Pairing of 9 active protons in the orbits above ²⁰⁸Pb: quasi-spin bounds

Above a frozen core, the model keeps four levels (h9/2, f7/2, i13/2, f5/2) at ε = 0, 0.9, 1.6, 2.8 MeV, with room for 5, 4, 7, 3 time-reversed pairs. Of the 9 protons, one in f5/2 stays unpaired (seniority 1), and its fixed energy 2.8 is left out. With p_j pairs in level j, and S₊ = Σ S_j₊ creating a pair in any state,
H = 1.8 p₂ + 3.2 p₃ + 5.6 p₄ − G S₊S₋, G = 0.25 MeV.
Bound the lowest energy E in this sector.

Bounds are rounded outwards (lower ones down, upper ones up), and the terms that go into them to the safe side. Gaps come from the printed numbers, unless stated otherwise.

Blocking leaves Ω = 5, 4, 7, 2 places for 4 pairs. The levels are quasi-spins 5/2, 2, 7/2, 1, with S_j₊S_j₋ = p_j(Ω_j − p_j + 1). The Fermi sea p = (4, 0, 0, 0) gives E ≤ 0 − 0.25·(4·2) = −2. The total quasi-spin is ≤ 9, so its Casimir gives S₊S₋ ≤ 4·15 = 60 and E ≥ 0 − 0.25·60 = −15. The state φ that attains 60 fills each level to 2/9, and has energy (2/9)·40.8 − 15 ≤ −5.93.

Schur complement. The state φ draws 4 of 18 places without replacement, so its energy variance is (4·14/17)·[147.36/18 − (40.8/18)²] ≤ 10.044. Orthogonal to φ the quasi-spin is ≤ 8, so S₊S₋ ≤ 3·14 and H ≥ 0 − 0.25·42 = −10.5. With φ's energy rounded down, the lower root of (−5.934 − E)(−10.5 − E) = 10.044 gives E ≥ −12.13.

Cauchy–Schwarz. With weights w = 0.352, 0.254, 0.329, 0.065 of sum 1, S₊S₋ ≤ Σ S_j₊S_j₋/w_j, so H ≥ Σ f_j(p_j) with convex f_j:
f₁ = −(0.25/0.352) p(6 − p), increments −3.55, −2.13, −0.71, 0.71, 2.13
f₂ = 1.8 p − (0.25/0.254) p(5 − p), increments −2.14, −0.17, 1.80, 3.77
f₃ = 3.2 p − (0.25/0.329) p(8 − p), increments −2.12, −0.60, 0.92, 2.44, 3.96, 5.48, 7.00
f₄ = 5.6 p − (0.25/0.065) p(3 − p), increments −2.09, 5.60
The 4 smallest increments end at −2.12 (next: −2.09) and give p = (2, 1, 1, 0), so E ≥ −5.682 − 2.138 − 2.12 + 0 ≥ −9.94.

Two-level pieces. Write H as a sum of three pieces, each with one step of the spectrum and a share of G, so that E is at least the sum of their minima. With q pairs above level k, a piece is tridiagonal in q, for two quasi-spins that Perron–Frobenius makes maximal.
k | piece | quasi-spins | q | lowest ≥
1 | 1.8 q − 0.145 S₊S₋ | 5/2, 13/2 | 0 to 4 | −4.458
2 | 1.4 q − 0.1 S₊S₋ | 9/2, 9/2 | 0 to 4 | −4.046
3 | 2.4 q − 0.005 S₊S₋ | 8, 1 | 0 to 2 | −0.262
Piece 1 has diagonal (−1.16, −1.39, −1.04, −0.11, 1.4) and off-diagonal −0.145·(√104, √216, √264, √200). Shifted by 4.458, its pivots are 3.30, 2.40, 1.53, 0.719, 0.013 > 0.
Piece 2 has diagonal (−2.4, −1.6, −0.4, 1.2, 3.2) and off-diagonal −0.1·(√216, √336, √336, √216). Shifted by 4.046, its pivots are 1.65, 1.13, 0.682, 0.322, 0.53 > 0.
Piece 3 has diagonal (−0.26, 2.18, 4.64) and off-diagonal −0.005·(√104, √84). Shifted by 0.262, its pivots are 0.00200, 1.14, 4.9 > 0.
Summing all three, E ≥ −8.77.

Barta. No off-diagonal element of H is positive, so E is at least the least local energy Hψ/ψ of any ψ > 0. With the amplitude Π x_j^p_j on each placement of the 4 pairs, Hψ/ψ = Σ 2ε_j p_j − G[4 + (Σ p_j/x_j)(Σ (Ω_j − p_j) x_j)]. For x = 1, 0.613, 0.472, 0.335, the five lowest of the 31 fillings p and the highest are
(0, 4, 0, 0): 7.2 − 0.25·(4 + 6.5253·8.974) ≥ −8.440
(0, 0, 2, 2): 17.6 − 0.25·(4 + 10.2075·9.812) ≥ −8.439
(4, 0, 0, 0): 0 − 0.25·(4 + 4·7.426) ≥ −8.426
(0, 0, 4, 0): 12.8 − 0.25·(4 + 8.4746·9.538) ≥ −8.408
(0, 0, 3, 1): 15.2 − 0.25·(4 + 9.3411·9.675) ≥ −8.394
(2, 0, 0, 2): 11.2 − 0.25·(4 + 7.9702·8.756) ≥ −7.247
So E ≥ −8.440.

The projected BCS state (S₁₊ + 0.62 S₂₊ + 0.46 S₃₊ + 0.32 S₄₊)⁴|blocked⟩/4! has a squared norm of about 108, the t⁴ coefficient of (1 + t)⁵ (1 + 0.3844 t)⁴ (1 + 0.2116 t)⁷ (1 + 0.1024 t)². It has ⟨p⟩ ≈ 2.15, 0.845, 0.877, 0.127 and, from unrounded values, Σ 2ε_j⟨p_j⟩ ≤ 5.03851 and ⟨S₊S₋⟩ ≥ 52.24731, so E ≤ 5.03851 − 0.25·52.24731 ≤ −8.0233. Barta's least and greatest local energies Hψ/ψ for a converged ψ > 0 (31 components, 10 ms) give −8.0260 ≤ E ≤ −8.0259, with ⟨p⟩ ≈ 2.15, 0.844, 0.881, 0.123. That upper bound is a gain of 6.0259 MeV on the sea, of which this projected state misses 0.043%.

The column G = 0.25 gives the gap from each lower bound above to −8.0259, as a share of that gain. The other two use their own gains, and retuned, unrounded bounds.
method | G = 0.0625 | G = 0.25 | G = 1 | time
Casimir | 1388% | 116% | 20% | <1 ms
Schur | 1381% | 68% | 1.1% | <1 ms
Cauchy–Schwarz | 2.7% | 32% | 19% | 50 ms
two-level pieces | 91% | 12% | 0.78% | 30 ms
Barta | 95% | 6.9% | 0.24% | 20 ms